A ground-state bootstrap for a spin-½ chain with XIX, XZ and ZX terms

Each site n ∈ ℤ has a spin ½, with Pauli matrices Xₙ, Yₙ, Zₙ, and

H = Σₙ [XₙXₙ₊₂ − 1.5 (XₙZₙ₊₁ + ZₙXₙ₊₁)].

Without a trial state, bound ⟨YₙYₙ₊₁⟩ and the energy per site, e, in every translation-invariant ground state.

Bounds are rounded outwards (lower ones down, upper ones up). Widths and percentages come from the printed bounds.

A ground state is stationary and no local operator A can lower its energy, so ⟨[H, A]⟩ = 0 and ⟨A†[H, A]⟩ ≥ 0. Here

[H, Xₙ] = 2i(−1.5Xₙ₋₁Yₙ − 1.5YₙXₙ₊₁),
[H, Yₙ] = 2i(1.5Xₙ₋₁Xₙ − 1.5Zₙ₋₁Zₙ + 1.5XₙXₙ₊₁ − 1.5ZₙZₙ₊₁ + Xₙ₋₂Zₙ + ZₙXₙ₊₂),
[H, Zₙ] = 2i(1.5Zₙ₋₁Yₙ + 1.5YₙZₙ₊₁ − Xₙ₋₂Yₙ − YₙXₙ₊₂).

A semidefinite program over locally translation-invariant density matrices on four spins gives only ⟨YₙYₙ₊₁⟩ ≥ −1. Each line adds one equation, or the real part of one inequality, rescaled and with its strings translated to the origin. It was picked for its gain and brevity, from up to 12 violated ones tried at that step. Its value at the previous optimum and the program's new bound follow. Any last steps that gained almost nothing are left out.
- A = 2X₁ + 2Z₂ − iZ₁Y₂: ⟨23X₁Z₂ + 24Y₁Y₂ + 33Z₁X₂ − 24X₁X₃ − 12Z₁Z₃ + 8Z₁X₄⟩ ≥ 12 (was −24.00), and now ⟨YₙYₙ₊₁⟩ ≥ −0.425.
- A = 2X₂ + 2iX₁Y₂ − iY₁Z₂: ⟨49X₁Z₂ + 12Y₁Y₂ + 15Z₁X₂ − 36X₁X₃ + 12Z₁Z₃ − 8Z₁X₄⟩ ≥ 24 (was −4.41), and now ⟨YₙYₙ₊₁⟩ ≥ −0.401.
- A = 3X₁ + Z₂: ⟨15X₁Z₂ + 9Y₁Y₂ + 15Z₁X₂ − 2X₁X₃⟩ ≥ 0 (was −2.11), and now ⟨YₙYₙ₊₁⟩ ≥ −0.360.
- A = 2X₁ + Z₂ + iY₁X₂: ⟨3X₁Z₂ + 3Y₁Y₂ + 6Z₁X₂ − 5X₁X₃⟩ ≥ 3 (was 2.17), and now ⟨YₙYₙ₊₁⟩ ≥ −0.353.

Starting afresh from ⟨YₙYₙ₊₁⟩ ≤ 1:
- A = Y₁ + Y₂ − 2iX₁X₂: ⟨21X₁Z₂ − 12Y₁Y₂ + 21Z₁X₂ − 16X₁X₃⟩ ≥ 12 (was −12.00), and now ⟨YₙYₙ₊₁⟩ ≤ 0.773.

Starting afresh from e ≤ 2.680:
- A = Z₁ − iY₁Z₂: ⟨6X₁Z₂ + 5Z₁X₂ − 6X₁X₃ − 3Z₁Z₃ + 2X₁Z₄⟩ ≥ 3 (was −14.48), and now e ≤ 0.257.
- A = 3X₂ + iX₁Y₂: ⟨18X₁Z₂ + 15Z₁X₂ − 11X₁X₃⟩ ≥ 9 (was −3.21), and now e ≤ −0.632.
- A = 2X₁ + iY₁X₂ − iZ₁Y₂: ⟨3X₁Z₂ + 3Y₁Y₂ + 13Z₁X₂ − 9X₁X₃ + 3Z₁Z₃ − 2X₁Z₄⟩ ≥ 6 (was −2.77), and now e ≤ −0.745.

The state may be averaged over complex conjugation and over the Pauli strings that commute with H, which settles many equations. With the remaining ones that fit the window (for single strings A within it), and the inequalities of all A on k adjacent spins, the bounds are as follows. Widths are those of e, relative to the estimate |e| ≈ 1.58086 from the trial state below.

spins | k | equations | ⟨YₙYₙ₊₁⟩ | e | width / |e| | time
3 | 1 | 0 | −1 to 1 | −1.680 to 0.001 | 106% | 0.05 s
4 | 2 | 0 | −0.131 to 0.753 | −1.680 to −0.901 | 49% | 0.1 s
5 | 3 | 8 | 0.200 to 0.562 | −1.626 to −1.227 | 25% | 0.3 s
6 | 4 | 24 | 0.425 to 0.560 | −1.626 to −1.475 | 9.6% | 7 s

A matrix-product state of bond dimension 32 has ⟨YₙYₙ₊₁⟩ = 0.5183 and proves e ≤ −1.58086. On six spins:

conditions | ⟨YₙYₙ₊₁⟩
equations only | −0.673 to 0.560
equations, k = 1 | −0.673 to 0.560
equations, k = 2 | −0.068 to 0.560
equations, k = 3 | 0.231 to 0.560
equations, k = 4 | 0.425 to 0.560
e ≤ −1.58086 only | 0.459 to 0.655
equations, k = 4, e ≤ −1.58086 | 0.512 to 0.560

The interval from commutators, of width 0.135, is 1.5 times narrower than the one from the trial energy, of width 0.196. On six spins positivity alone gives e ≥ −1.626, and commutators add nothing to these digits. Without a trial state, the best bounds are 0.425 ≤ ⟨YₙYₙ₊₁⟩ ≤ 0.560 and −1.626 ≤ e ≤ −1.475. They come from the first table's row for six spins. The programs' certificates are not printed.